A lower bound from overlapping impurity models for a 12-site piece of the triangular lattice in the Hubbard model

The sites, with one orbital each, lie on a triangular grid:

     1   2
   3       4   5
 6   7   8       9
          10  11
            12

The 15 nearest-neighbour bonds are 1–2, 4–5, 6–7–8, 10–11–12, 1–3, 2–4, 3–6, 3–7, 4–8, 5–9, 8–10, 9–11 and 10–12. The Hamiltonian is H = −t Σ hᵢⱼ + U Σ nᵢ↑nᵢ↓, where hᵢⱼ = Σσ (c†ᵢσ cⱼσ + h.c.) hops along a bond. Here t = −1 and U = 3, so energies are in units of |t|.

We bound E₀, the lowest energy of this finite lattice model with 12 electrons, by writing H as small impurity models plus free electrons.

Bounds are rounded outwards (lower ones down, upper ones up, after a tiny safety margin that can shift even round values). Gaps and their percentages come from the printed numbers.

The one-electron levels are −2.309, −1.675, −1.541, −1.202, −1, −0.539, −0.300, 1, 1.078, 1.656, 2.214 and 2.618, so 12 free electrons close a shell below a gap of 0.239. The best determinant found, with Sᶻ = 1, gives −7.863 and a Lanczos vector of spin 0 over 853,776 determinants gives E₀ ≤ −9.112. The difference, 1.249, serves as the correlation energy.

Let P be the spin-summed density matrix of free electrons at a temperature τ. For τ = 1, the best of seven tried for single sites, the chemical potential is −0.07 and the occupations, each rounded from its full value, are 1.81, 1.67, 1.63, 1.51, 1.43, 1.23, 1.11, 0.51, 0.48, 0.30, 0.18 and 0.13. In P, site i is tied to just one other orbital, its bath fᵢ ∝ Σ Pᵢⱼcⱼ over j ≠ i. Since 3n↑n↓ = 1.5(n − 1)² + 1.5(n − 1), we take from H, for each site, the two-orbital piece 1.5(nᵢ − 1)² − vΣσ(c†ᵢσfᵢσ + h.c.) + a(nᵢ − 1) + b(Σσ f†ᵢσfᵢσ − 1), with fᵢ normalized. What remains has no interaction, and the lowest energies of all the parts add up to a lower bound, although the fᵢ overlap. A piece's lowest energy is taken over all electron numbers. Below, fᵢ is row i of 100P, rounded and without its smallest entries, for the first of the equivalent sites; v, a and b are tuned; and the slack is the piece's mean in the symmetry-averaged trial state less its bound.

sites | fᵢ ∝ | v | a | b | energy ≥ | slack
1, 9 | −41c₂ − 39c₃ + 5c₈ + 3c₇ + 2c₅ + 2c₆ | 0.51 | 0.49 | 0.35 | −0.5201 | 0.109
2, 5 | −41c₁ − 38c₄ + 5c₇ + 2c₆ + 2c₉ + 2c₁₀ | 0.51 | 0.43 | 0.28 | −0.5184 | 0.129
3, 11 | −39c₁ − 38c₆ − 36c₇ + 4c₄ + 2c₈ + 2c₁₀ | 0.61 | 0.27 | 0.49 | −0.6874 | 0.113
4 | −38c₂ − 38c₅ − 37c₈ + 4c₃ + 4c₁₁ + 2c₆ + 2c₁₂ | 0.62 | 0.44 | 0.39 | −0.6995 | 0.129
6, 12 | −39c₇ − 38c₃ + 2c₁ + 2c₂ + 2c₄ + 2c₈ + 2c₁₀ | 0.56 | 0.33 | 0.42 | −0.5988 | 0.128
7, 10 | −39c₆ − 37c₈ − 36c₃ + 5c₂ + 3c₁ + 2c₅ + 2c₁₁ + 2c₁₂ | 0.6 | 0.21 | 0.41 | −0.6695 | 0.130
8 | −37c₄ − 37c₇ − 37c₁₀ + 5c₁ + 5c₉ + 2c₃ + 2c₆ + 2c₁₁ + 2c₁₂ | 0.57 | 0.51 | 0.41 | −0.6157 | 0.129

The 12 pieces add up to at least −7.3036. H's one-body matrix less theirs has eigenvalues e = −1.866, −1.309, −1.173, −0.873, −0.676, −0.533, −0.530 (twice), −0.527, −0.468, −0.465 and −0.161, and the remainder is Σ e(n − 1) over those orbitals. With 12 electrons Σ e(n − 1) is at least −3.749, so E₀ ≥ −3.749 − 7.3036 = −11.0526. The 12 pieces' slacks add up to 1.476, which is 76% of the 1.9406 between this and the upper bound. The pieces take so much hopping that the gap at the Fermi level shrinks from 0.239 to almost nothing in the remainder.

With P unrounded, τ sets how far the baths reach. A piece can also be a bond with its baths (orthogonalized to it and each other), any one-body terms and tuned shares of U. Each bound is found and verified in about 0.2 s for sites and 0.8 s for bonds, and gaps are shares of the correlation energy.

τ | neighbours' share of Σ Pᵢⱼ², i ≠ j | E₀ ≥ from 12 sites | gap | E₀ ≥ from 15 bonds | gap
0.1 | 88% | −11.511 | 192% | −10.114 | 80%
0.2 | 91% | −11.230 | 170% | −10.133 | 82%
0.3 | 93% | −11.095 | 159% | −10.134 | 82%
0.5 | 96% | −11.106 | 160% | −10.093 | 79%
0.7 | 98% | −11.068 | 157% | −10.042 | 74%
1 | 99% | −11.027 | 153% | −10.017 | 72%
2 | 99.9% | −11.138 | 162% | −10.105 | 80%

At τ = 1, the 20 connected triples with their baths (up to six orbitals, 29 s) give E₀ ≥ −9.618, a gap of 41%. Without baths, the bounds and gaps are −16.178 (566%) for sites, −14.548 (435%) for bonds, −11.623 (201%) for triples and −10.381 (102%) for connected sets of four. At best, −9.618 ≤ E₀ ≤ −9.112. At other U, the best of those temperatures give:

U | best determinant | E₀ ≤ | τ | E₀ ≥ from sites | gap | τ | E₀ ≥ from bonds | gap
0.5 | −14.9937 | −15.0390 | 0.1 | −15.3282 | 638% | 0.1 | −15.1421 | 228%
1 | −13.461 | −13.644 | 0.5 | −14.288 | 352% | 0.1 | −13.893 | 136%
2 | −10.481 | −11.159 | 0.5 | −12.465 | 193% | 0.1 | −11.746 | 87%
4 | −6.137 | −7.566 | 1 | −9.874 | 162% | 1 | −8.552 | 69%
8 | −3.202 | −4.250 | 2 | −6.615 | 226% | 2 | −5.024 | 74%